When do the charges 2 and −3 bind the state (0,2,0)?

An electron in ℝ³ has H = −½Δ − 2/r_A + 3/r_B in atomic units, with A and B fixed R apart. In ξ = (r_A+r_B)/R and η = (r_B−r_A)/R, that state has axial angular momentum m = 0, no node in ξ and 2 nodes in η. We enclose the critical distance R* beyond which its energy E is negative.

Bounds are rounded outwards (lower ones down, upper ones up). Gaps and percentages come from the printed bounds, and the last table's shares are rounded down.

Far apart it is A's n = 3 parabolic state with n₁ = 0 and n₂ = 2, and E ≈ −2/9 + 3/R + 27/(2R²), whose first two terms cancel at R = 13.5. By scaling, a level once bound stays so as R grows. At zero energy, 2r_Ar_B·H splits into X = −∂(ξ²−1)∂ + Rξ and Y = −∂(1−η²)∂ − 5Rη. The state is bound exactly when X's lowest eigenvalue α and Y's third β have α + β < 0.
Put κ² = 2R and x = κ(ξ−1). Expand in Laguerre functions, f = e^(−x/2) Σ cₖLₖ(x). X is the diagonal κ(2k+1) + κ²/2 + ¼, plus D†D with D = x d/dx + ½. D†D is a sum of squares, Σ ¼[k·cₖ₋₁ − (k+1)cₖ₊₁]². On series Σ (2l+1)uₗPₗ(η) of Legendre polynomials, Y has the form Σ [(2l+1)(l²+l−5R)uₗ² + 5R(l+1)(uₗ−uₗ₊₁)²]. Dropping squares lowers every eigenvalue, setting coefficients to zero raises it, and the negative pivots of Gaussian elimination count a form's negative eigenvalues. Forms are shown rounded, but their pivots come from the exact ones.

Take κ = 5.7, so R = 16.245, and drop the squares that reach k ≥ 3 or l ≥ 12. X − 22 leaves a tail ≥ 34.3 and
0.195c₀² + 11.60c₁² + 23.00c₂² + 0.25c₁² + 0.25(c₀ − 2c₂)²,
with the pivots 0.445 (c₀), 11.8 (c₁), 23.4 (c₂), so α ≥ 22. Y + 22 leaves a tail ≥ 96.7 and this matrix:
l | diagonal | to l+1 | pivot
0 | 22 | −81.23 | 22.0
1 | 72 | −162.5 | −228
2 | 140 | −243.7 | 256
3 | 238 | −324.9 | 5.88
4 | 378 | −406.1 | −17580
5 | 572 | −487.4 | 581
6 | 832 | −568.6 | 423
7 | 1170 | −649.8 | 407
8 | 1598 | −731.0 | 560
9 | 2128 | −812.3 | 1173
10 | 2772 | −893.5 | 2210
11 | 2567 | – | 2206
With 2 negative pivots, β ≥ −22, so R* ≥ 16.245.

Take κ = 5.9, so R = 17.405, and zero the coefficients with k ≥ 3 or l ≥ 12. X − 24 leaves the form
−0.445c₀² + 11.36c₁² + 23.16c₂² + 0.25c₁² + 0.25(c₀ − 2c₂)² + 0.25(2c₁)² + 0.25(3c₂)²,
with the pivots −0.195 (c₀), 12.6 (c₁), 27.7 (c₂), so α < 24. Y + 24 leaves this matrix:
l | diagonal | to l+1 | pivot
0 | 24 | −87.03 | 24.0
1 | 78 | −174.1 | −238
2 | 150 | −261.1 | 278
3 | 252 | −348.1 | 6.40
4 | 396 | −435.1 | −18548
5 | 594 | −522.2 | 604
6 | 858 | −609.2 | 407
7 | 1200 | −696.2 | 288
8 | 1632 | −783.2 | −52.8
9 | 2166 | −870.3 | 13789
10 | 2814 | −957.3 | 2759
11 | 3588 | – | 3256
With 3 negative pivots, β < −24, so R* < 17.405.

With R tuned, longer cuts close in on R*:
Laguerre terms | Legendre terms | R* ≥ | R* < | gap/R* | time
2 | 4 | 5.92 | none | – | 3 ms
2 | 6 | 11 | 166 | 917% | 4 ms
2 | 8 | 14.7 | 18.7 | 24% | 4 ms
2 | 10 | 16.59 | 16.97 | 2.2% | 4 ms
3 | 12 | 16.9014 | 16.9043 | 0.017% | 5 ms
3 | 14 | 16.90335 | 16.90384 | 0.0029% | 5 ms
4 | 14 | 16.90335 | 16.90384 | 0.0029% | 6 ms
6 | 14 | 16.903794 | 16.903806 | 7.1×10⁻⁵% | 9 ms
The estimate 13.5 was 20% too small.

Past 16.9, separation at E < 0 encloses the energy:
R | E | share of −2/9, at least | large-R series
19 | [−0.0266, −0.0265] | 11% | −0.0269
22 | [−0.0566, −0.0565] | 25% | −0.0580
27 | [−0.0913, −0.0912] | 41% | −0.0926
34 | [−0.122, −0.121] | 54% | −0.122
51 | [−0.158, −0.157] | 70% | −0.158
85 | [−0.185, −0.184] | 82% | −0.185